Stability against breakup of α α p̄ p̄ π⁻

Five point charges move in continuous three-dimensional space, with H = Σ pᵢ²/2mᵢ + Σᵢ<ⱼ qᵢqⱼ/rᵢⱼ and ħ = 1. Particles 1 to 5 are α, α, p̄, p̄, π⁻, with charges +2, +2, −1, −1, −1 and masses 35.28, 35.28, 8.88, 8.88, 1.321 in muon masses, so that energies are in muonic hartree. Only Coulomb forces act, and nothing decays. E is the bottom of the spectrum, at zero total momentum, with identical particles symmetric in space. Labels such as 13 name groups of particles. Is there a bound state, and by how much?

All bounds are rounded outwards (lower ones down, upper ones up), with T and the required −V rounded up. Percentages come from the printed numbers and, except the first trial function's, are rounded down.

By the HVZ theorem the continuum starts at the lowest breakup into two fragments. A trial energy proves binding only against lower bounds on those. A fragment with no attraction counts as 0, and a pair with attraction −g/r and ν = 1/mᵢ + 1/mⱼ has −g²/(2ν). Triples are bounded below by a verified local energy (Barta) or by their pairs, and quadruples by a splitting into triples. Upper bounds come from Gaussians or from their own breakups. Rounded outwards:
13 (α p̄), 14, 23, 24: g = 2, ν = 1/35.28 + 1/8.88, energy [−14.1887, −14.1886]
15 (α π⁻), 25: g = 2, ν = 1/35.28 + 1/1.321, energy [−2.5467, −2.5466]
123 (α α p̄), 124: [−14.2092, −14.1886], not shown to be below its pair 13
125 (α α π⁻): [−2.5508, −2.5466], not shown to be below its pair 15
134 (α p̄ p̄), 234: [−20.5431, −20.5040], at least 44% below its pair 13
135 (α p̄ π⁻), 145, 235, 245: [−14.8783, −14.8490], at least 4.6% below its pair 13
1234 (α α p̄ p̄): [−28.5192, −28.3773]
1235 (α α p̄ π⁻), 1245: [−17.2780, −16.7353]
1345 (α p̄ p̄ π⁻), 2345: [−20.7339, −20.5040]

The breakups, up to symmetry, are:
fragments | their charges | energy
135 + 24 | 0, +1 | [−29.0670, −29.0376]
1234 + 5 | +2, −1 | [−28.5192, −28.3773]
134 + 25 | 0, +1 | [−23.0898, −23.0506]
1345 + 2 | −1, +2 | [−20.7339, −20.5040]
1235 + 4 | +2, −1 | [−17.2780, −16.7353]
123 + 45 | +3, −2 | [−14.2092, −14.1886]
125 + 34 | +3, −2 | [−2.5508, −2.5466]
345 + 12 | −3, +4 | 0
The lowest is 135 + 24.

A first trial function is exp(−Σ aᵢⱼrᵢⱼ²), with a₁₃ = a₁₄ = a₂₃ = a₂₄ = 16, a₁₅ = a₂₅ = 0.85 and the rest zero. Its kinetic energy is (3/2)Σaν ≈ (3/2)(4 × 16 × 0.1410 + 2 × 0.85 × 0.7853) ≈ 15.54. Each ⟨1/r⟩ is √(8/(πΩ)), where Ω is the pair's resistance in a network of conductances aᵢⱼ: Ω₁₂ = 0.06088, Ω₁₃ = Ω₁₄ = Ω₂₃ = Ω₂₄ = 0.04647, Ω₁₅ = Ω₂₅ = 0.6035, Ω₃₄ = 0.06250, Ω₃₅ = Ω₄₅ = 0.6195. The potential energy is 4 × 6.467 − 8 × 7.403 − 4 × 2.054 + 6.383 + 2 × 2.027 ≈ −31.14. The total, about −15.60, is 46% short of −29.0670.

Sums of such Gaussians, symmetrized and with every aᵢⱼ locally optimized as a random search adds terms, under a growing cap on their widths, give in ball arithmetic the upper bounds U. Margins are relative, and rounded down.
Gaussians | U | margin below −29.0670 | below −29.0376 (no proof) | seconds
1 | −26.15 | −10.1% | −9.95% | 0.09
4 | −28.71 | −1.23% | −1.13% | 0.4
12 | −28.99 | −0.265% | −0.164% | 1.9
35 | −29.1079 | 0.140% | 0.242% | 4.7
100 | −29.1292 | 0.213% | 0.315% | 12
300 | −29.1316 | 0.222% | 0.323% | 60

U first passes −29.0670 with 35 Gaussians. The system is bound, by at least 0.0646. A separate splitting of H into triples gives E ≥ −34.257, so the binding energy is at most 5.22.

In the last trial state (⟨1/r⟩ is rounded so as to raise the energy, and ⟨r⟩ is uncertified):
pairs | qᵢqⱼ | ⟨1/r⟩ | ⟨r⟩ | ⟨r⟩ of the pair alone
12 | +4 | 0.58340 | 1.87 | –
13, 14, 23, 24 | −2 | 7.3796 | 0.990 | 0.106
15, 25 | −2 | 1.0549 | 1.44 | 0.589
34 | +1 | 0.58353 | 1.88 | –
35, 45 | +1 | 1.0383 | 1.45 | –
Its potential energy is thus V ≤ −58.262, and its kinetic energy is found to be T ≤ 101.18/m₁ + 101.18/m₂ + 100.51/m₃ + 100.51/m₄ + 1.0041/m₅. For other masses the same state, best dilated, gives E ≤ −V²/(4T). That proves binding if it's below each breakup whose fragments don't have opposite charges, since a 1/r tail binds any that do. For a fragment of three or more, lighter particles keep the lower bound, and ones f times as heavy at worst multiply it by f. For example:
change | T | E ≤ | those breakups ≥ | verdict
m₁ × 0.97 | 29.223 | −29.039 | −29.067 (135 + 24) | undecided
m₁ × 1.03 | 29.050 | −29.212 | −29.514 (135 + 24) | undecided
m₃ × 0.97 | 29.484 | −28.782 | −29.067 (135 + 24) | undecided
m₃ × 1.03 | 28.804 | −29.461 | −29.514 (135 + 24) | undecided
m₅ × 0.97 | 29.157 | −29.105 | −29.067 (13 + 245) | bound
m₅ × 1.03 | 29.112 | −29.150 | −29.514 (13 + 245) | undecided
m₁ and m₂ × 0.97 | 29.311 | −28.952 | −28.980 (13 + 245) | undecided
m₁ and m₂ × 1.03 | 28.967 | −29.295 | −29.597 (13 + 245) | undecided
m₃ and m₄ × 0.97 | 29.834 | −28.444 | −28.725 (13 + 245) | undecided
m₃ and m₄ × 1.03 | 28.474 | −29.803 | −29.852 (13 + 245) | undecided
At the original masses it's enough that −V ≥ 58.201 > √(4 × 29.134 × 29.0670). The repulsions add up to at most 4.994 and can only raise thresholds, so they could all be 1.2% stronger.